Consistent marginals for a spin-½ chain with YXY, XZ and ZZ terms

Each site n ∈ ℤ has a spin ½, with Pauli matrices Xₙ, Yₙ, Zₙ, and

H = Σₙ [YₙXₙ₊₁Yₙ₊₂ − 0.5 XₙZₙ₊₁ − ZₙZₙ₊₁].

Bound the ground-state energy per site, e, by requiring a cluster's density matrix to look translation invariant.

Gaps and percentages come from the printed, rounded numbers, unless stated otherwise.

On sites 1…4, sharing each term equally among its copies gives

K = (1/2) (Y₁X₂Y₃ + Y₂X₃Y₄) − (1/6) (X₁Z₂ + X₂Z₃ + X₃Z₄) − (1/3) (Z₁Z₂ + Z₂Z₃ + Z₃Z₄),

whose translates add up to H. The lowest of the 16 levels of K is −1.5916. So e ≥ −1.592 (bounds are verified and rounded outwards). Averaged over translations, the true state has the same reduced density matrix (marginal) on sites 1, 2, 3 and on 2, 3, 4, and minimizing ⟨K⟩ under that condition raises the bound to −1.460. To see what matters, each row below requires one more operator to have the same mean on all its copies in the cluster. Each was picked for its gain and simplicity, from up to 13 tried at that step. Any last rows that gained almost nothing are left out.

operator | copies' means in the previous optimal density matrix | e ≥ | part of the full gain so far | lost if only this row is dropped (from unrounded values)
ZₙZₙ₊₁ | 0.53, 0.95, 0.56 | −1.518 | 56% | 84%
XₙZₙ₊₁ | 0.21, 0.46, 0.20 | −1.490 | 77% | 0.4%
ZₙYₙ₊₁Yₙ₊₂ | 0.19, 0.48 | −1.482 | 83% | 4%
ZₙXₙ₊₁Xₙ₊₂ | −0.12, −0.48 | −1.475 | 89% | 5%
Zₙ | 0.28, 0.23, 0.48, 0.72 | −1.473 | 90% | 2%
YₙXₙ₊₁Yₙ₊₂ | −0.683, −0.667 | −1.471 | 92% | 1%

The multipliers of these conditions add terms that cancel between translates. Rounded, they give the certificate

K′ = 0.34 Y₁X₂Y₃ + 0.66 Y₂X₃Y₄ − 0.14 X₁Z₂ − 0.2 X₂Z₃ − 0.16 X₃Z₄ − 0.66 Z₁Z₂ − 0.34 Z₃Z₄ − 0.08 Z₁Y₂Y₃ + 0.08 Z₂Y₃Y₄ + 0.04 Z₁X₂X₃ − 0.04 Z₂X₃X₄ − 0.02 Z₃ + 0.02 Z₄.

The lowest of the 16 levels of K′ is −1.4754. So e ≥ −1.476. The last row's −1.471 uses the multipliers before rounding, and the full −1.460 uses all the conditions, in separate certificates.

Matrix-product states of bond dimension χ give e ≤ −1.171 (χ = 2), −1.291 (χ = 4), −1.309 (χ = 8), −1.312 (χ = 16) and −1.315 (χ = 32). The best product state found has −1.059, so the correlation energy is about 0.256. The table's three lower bounds impose no condition, equal means for the terms of H, and equal marginals. The gap from the third to −1.315 is given relative to the correlation energy.

cluster | states | no condition | terms of H | marginals | gap | time
1, 2, 3 | 8 | −2.075 | −2.042 | −2.041 | 284% | 0.4 s
1…4 | 16 | −1.592 | −1.489 | −1.460 | 57% | 0.02 s
1…5 | 32 | −1.495 | −1.468 | −1.447 | 52% | 0.03 s
1…6 | 64 | −1.538 | −1.456 | −1.447 | 52% | 0.1 s
1…7 | 128 | −1.451 | −1.395 | −1.367 | 20% | 3 s

Hence −1.367 ≤ e ≤ −1.315. The lower bound comes from the marginals on sites 1…7, by a separate certificate that is not printed. On sites 1…7, operators outside H close 35% of the gap left at −1.395.

uncertified mean | optimum on 4 spins | on 7 | trial state
YₙXₙ₊₁Yₙ₊₂ | −0.686 | −0.631 | −0.611
XₙZₙ₊₁ | 0.178 | 0.143 | 0.174
ZₙZₙ₊₁ | 0.684 | 0.664 | 0.618
ZₙYₙ₊₁Yₙ₊₂ | 0.134 | 0.094 | 0.127
ZₙXₙ₊₁Xₙ₊₂ | −0.104 | −0.058 | −0.091
Zₙ | −0.0003 | 0.008 | −0.019

The optimum has entropy 1.61 bits on sites 1…4 but 1.80 on 1, 2, 3, a drop that no translation-invariant state can have. On 1…7 the drop is 0.27 bits.

With coefficient g on O = ZₙZₙ₊₁, equal marginals within sites 1…6 and freshly optimized trial states with χ ≤ 16 give:

g | e ≥ | e ≤ | product state | gap | ⟨O⟩ at the optimum | in the trial state
−0.25 | −1.0618 | −1.0572 | −0.5360 | 0.88% | 0.217 | 0.128
−0.5 | −1.148 | −1.105 | −0.604 | 8.6% | 0.453 | 0.260
−1 | −1.447 | −1.312 | −1.059 | 53% | 0.706 | 0.649
−1.5 | −1.833 | −1.706 | −1.541 | 77% | 0.824 | 0.864
−2 | −2.262 | −2.155 | −2.031 | 86% | 0.887 | 0.923